One electron on the bare nuclei of C₂H₆S₂ (SMILES CC(S)S)

The 10 nuclei of C₂H₆S₂ are fixed by this idealized Z-matrix, in bohr and degrees:
C1
C2 C1 2.9
S3 C2 3.45 C1 110
S4 C2 3.45 C1 110 S3 −120
H5 C1 2.05 C2 112 S3 60
H6 C1 2.05 C2 111 S3 −60
H7 C1 2.05 C2 111 S3 180
H8 C2 2.05 C1 110 H5 180
H9 S3 2.55 C2 96 C1 65
H10 S4 2.55 C2 96 C1 70
One nonrelativistic electron in ℝ³ has H = −½Δ − Σ Zᵢ/rᵢ in atomic units. We enclose the deepest levels of this ion, C₂H₆S₂⁴⁹⁺.

Bounds are rounded outwards (lower ones down, upper ones up). Percentages come from the printed numbers.

Near a nucleus Z, the other 9 attract by Φ + U₁ + U₂ + …, where the multipole Uₗ has the angular mean square (Mₗrˡ)²/(2l+1), so M₁ is the field. Its 1s level should be near e = −Z²/2 − Φ. Distances are shown rounded, but all sums use them unrounded.
S3: Φ = 6/5.21 + 6/3.45 + 16/5.62 + 1/5.61 + 1/5.58 + 1/7.05 + 1/4.55 + 1/2.55 + 1/5.47 ≈ 7.034, so e ≈ −135.034. The fields, 0.51 from S4, 0.50 from C2, 0.22 from C1, 0.15 from H9 and 5 more, combine to M₁ = 1.22; M₂ = 0.223 and M₃ = 0.058.
S4: Φ = 6/5.21 + 6/3.45 + 16/5.62 + 1/5.61 + 1/7.05 + 1/5.58 + 1/4.55 + 1/7.55 + 1/2.55 ≈ 6.984, so e ≈ −134.984. The fields, 0.51 from S3, 0.50 from C2, 0.22 from C1, 0.15 from H10 and 5 more, combine to M₁ = 1.27; M₂ = 0.210 and M₃ = 0.055.

Cutting space into disjoint balls and their exterior, with Neumann conditions, lowers every level. For a nucleus alone in a ball of radius d, the slopes of hydrogen's regular s and p solutions at Zd give floors, in units of Z²: S (d = 0.9) has its first two levels above −0.501×256 and −0.127×256; C (d = 0.7) has no level under −0.522×36; H (d = 0.6) has no level under −2.557. In S3's ball the others attract by at most Σ Z/(distance − 0.9) ≈ 6/4.31 + 6/2.55 + 16/4.72 + 1/4.71 + 1/4.68 + 1/6.15 + 1/3.65 + 1/1.65 + 1/4.57, which rounds up to 8.9. The exterior's potential is harmonic, so it is lowest on some ball's surface. For each ball, here are that attraction, the floors under its first two levels, and the floor under the potential on its surface.
ball | others | first | second | surface
C1 | 12.8 | −31.6 | – | −21.4
C2 | 16.6 | −35.4 | – | −25.2
S3 | 8.9 | −137.2 | −41.5 | −26.7
S4 | 8.8 | −137.1 | −41.4 | −26.6
H8 (the worst H) | 15.1 | −17.7 | – | −16.8
So at most 2 levels lie under ρ = −41.5, set by S3's second level, and the ground energy is at least −137.2, against −1250 for the united atom. The balls tried give no ρ a full hartree above the 1s levels of C, so those aren't enclosed.

With that count, Temple's lower bound lies about σ²/(−41.5 − e) under the energy of a trial function with variance σ². A plain 1s has σ² ≈ M₁²/Z² + 9M₂²/2Z⁴ + 45M₃²/Z⁶. The factor 1 + Σ Uₗ(1/(lZ²) + r/((l+1)Z)), over l ≤ L, cancels those multipoles and gains about 9M₁²/4Z⁴ + 15M₂²/2Z⁶ + 525M₃²/8Z⁸.
S3: σ² ≈ 1.22²/256 + 0.223²/14564 + 0.058²/372827 ≈ 0.0058, and with every remainder bounded it is at most 0.0059, costing 0.0059/93.5 = 6.3×10⁻⁵. Polarizing gains 5.1×10⁻⁵ + 2.2×10⁻⁸ + 5.1×10⁻¹¹, and leaves σ² ≤ 3.8×10⁻⁶, 2.9×10⁻⁸, 1.9×10⁻⁸ for L = 1, 2, 3.
S4: σ² ≈ 1.27²/256 + 0.210²/14564 + 0.055²/372827 ≈ 0.0063, and with every remainder bounded it is at most 0.0064, costing 0.0064/93.5 = 6.8×10⁻⁵. Polarizing gains 5.5×10⁻⁵ + 2.0×10⁻⁸ + 4.6×10⁻¹¹, and leaves σ² ≤ 3.4×10⁻⁶, 3.1×10⁻⁸, 2.3×10⁻⁸ for L = 1, 2, 3.

Lehmann's method treats the 2 functions together: if (H−λ)(H−ρ) is negative on the span of m of them, m levels lie between λ and ρ. Terms between sites are bounded by Cauchy–Schwarz. This and Ritz's upper bounds take 0.2 s of interval arithmetic. The table has each level's enclosure without polarization, its widths before rounding as L grows, and the best enclosure.
level | near | L=0 | widths at L=1, 2, 3 | best | width/Φ
1 | S3 | [−135.033816, −135.033752] | 4×10⁻⁸, 3×10⁻¹⁰, 2×10⁻¹⁰ | [−135.033803774, −135.033803773] | 1×10⁻⁸%
2 | S4 | [−134.983686, −134.983617] | 4×10⁻⁸, 3×10⁻¹⁰, 2×10⁻¹⁰ | [−134.983673573, −134.983673572] | 1×10⁻⁸%

The S levels spread over at least 0.0501, from S3 up to S4. To more digits S4's e is in [−134.9836180, −134.9836179], so level 2 lies between 5.55×10⁻⁵ and 5.57×10⁻⁵ below it. The balls' −137.2 was 1.6% too low.